Energy bounds for the spin-1 Ising–Heisenberg chain with Thue–Morse bonds

An infinite chain has spins Sₙ of length 1 (ħ = 1). A bond of type A adds 0.75 SᶻₙSᶻₙ₊₁ to H, and one of type B adds Sₙ·Sₙ₊₁. The letters are those of the infinite word that A → AB, B → BA generates. Bound the ground-state energy per site, e.

Bounds are rounded outwards (lower ones down, upper ones up). Gaps come from the printed bounds.

The word begins ABBABAABBAABABBABAABABBA. The letter counts transform by [[1, 1], [1, 1]], with leading eigenvalue 2, so A and B have frequencies 1/2 and 1/2. Counting longer words in the substituted ones gives theirs likewise. Share each term equally among the windows of three spins that hold it. H is the sum of the windows' operators, so e is at least the mean of their lowest levels.

bonds | frequency | operator | lowest level
AA | 1/6 | 0.375 Sᶻ₁Sᶻ₂ + 0.375 Sᶻ₂Sᶻ₃ | −0.75
AB | 1/3 | 0.375 Sᶻ₁Sᶻ₂ + 0.5 S₂·S₃ | −1.1507
BA | 1/3 | 0.5 S₁·S₂ + 0.375 Sᶻ₂Sᶻ₃ | −1.1507
BB | 1/6 | 0.5 S₁·S₂ + 0.5 S₂·S₃ | −1.5

So e ≥ −1.1422.

On four spins equal shares give −1.1295. Shares may depend on the word, if they still add up along the chain. These optimized and rounded ones do better:

bonds | frequency | operator | lowest level
AAB | 1/6 | 0.5 Sᶻ₂Sᶻ₃ + 0.2 S₃·S₄ | −0.7557
ABA | 1/6 | 0.2 Sᶻ₁Sᶻ₂ + 0.6 S₂·S₃ + 0.25 Sᶻ₃Sᶻ₄ | −1.3808
ABB | 1/6 | 0.2 Sᶻ₁Sᶻ₂ + 0.5 S₂·S₃ + 0.3 S₃·S₄ | −1.3608
BAA | 1/6 | 0.2 S₁·S₂ + 0.5 Sᶻ₂Sᶻ₃ + 0.05 Sᶻ₃Sᶻ₄ | −0.8057
BAB | 1/6 | 0.2 S₁·S₂ + 0.3 Sᶻ₂Sᶻ₃ + 0.2 S₃·S₄ | −0.8935
BBA | 1/6 | 0.3 S₁·S₂ + 0.5 S₂·S₃ + 0.25 Sᶻ₃Sᶻ₄ | −1.3991

So e ≥ −1.0993.

On five spins equal shares give −1.1057. These optimized and rounded ones do better:

bonds | frequency | operator | lowest level
AABA | 1/12 | 0.7 Sᶻ₂Sᶻ₃ + 0.5 S₃·S₄ + 0.05 Sᶻ₄Sᶻ₅ | −(3 + √73)/8 ≈ −1.4430
AABB | 1/12 | 0.75 Sᶻ₂Sᶻ₃ + 0.65 S₃·S₄ + 0.35 S₄·S₅ | −2.1121
ABAA | 1/12 | 0.05 Sᶻ₁Sᶻ₂ + 0.5 S₂·S₃ + 0.7 Sᶻ₃Sᶻ₄ | −(3 + √73)/8 ≈ −1.4430
ABAB | 1/12 | 0.05 Sᶻ₁Sᶻ₂ + 0.35 S₂·S₃ + 0.35 Sᶻ₃Sᶻ₄ + 0.15 S₄·S₅ | −1.1209
ABBA | 1/6 | 0 | 0
BAAB | 1/6 | 0 | 0
BABA | 1/12 | 0.15 S₁·S₂ + 0.3 Sᶻ₂Sᶻ₃ + 0.35 S₃·S₄ + 0.05 Sᶻ₄Sᶻ₅ | −1.0914
BABB | 1/12 | 0.15 S₁·S₂ + 0.35 Sᶻ₂Sᶻ₃ + 0.5 S₃·S₄ + 0.35 S₄·S₅ | −1.7537
BBAA | 1/12 | 0.35 S₁·S₂ + 0.65 S₂·S₃ + 0.75 Sᶻ₃Sᶻ₄ | −2.1121
BBAB | 1/12 | 0.35 S₁·S₂ + 0.5 S₂·S₃ + 0.4 Sᶻ₃Sᶻ₄ + 0.15 S₄·S₅ | −1.7905

So e ≥ −1.0723.

From above, cut the chain into blocks in symmetrized ground states, so that cut bonds average to zero. For example, open blocks have ground energies −0.750 for A, −2.000 for B, −3.051 for AAB, −2.886 for ABA, −3.610 for ABB and −4.123 for BAB. Optimized cuts give e ≤ −0.729 for blocks of up to 2 spins, −0.909 for 4, −0.964 for 6, −0.99199 for 8 and −1.007 for 10. With up to six, the main blocks are ABABB (50% of the spins), BAABB (25%) and ABBAB (12%). After 10 substitutions A and B become blocks of 1024 and 1024 spins that tile the chain with the frequencies of A and B. On them, matrix-product states of bond dimension 16 have energies of at most −1088.11 and −1087.56, so the mean energy over the mean length gives e ≤ −1.0623.

In the optimized lower bounds below, each window may pass to the next any operator on their common spins, which can beat the shares printed above. A gap is the distance to −1.0623, as a fraction of |e| ≈ 1.0623.

spins | words | equal shares | gap | optimized | gap | time
3 | 4 | −1.1422 | 7.5% | −1.120 | 5.4% | 0.3 s
4 | 6 | −1.1295 | 6.3% | −1.077 | 1.4% | 0.8 s
5 | 10 | −1.1057 | 4.1% | −1.0662 | 0.37% | 12 s

Hence −1.0662 ≤ e ≤ −1.0623. The lower bound comes from the optimized windows of five spins in this table, by a separate certificate that is not printed.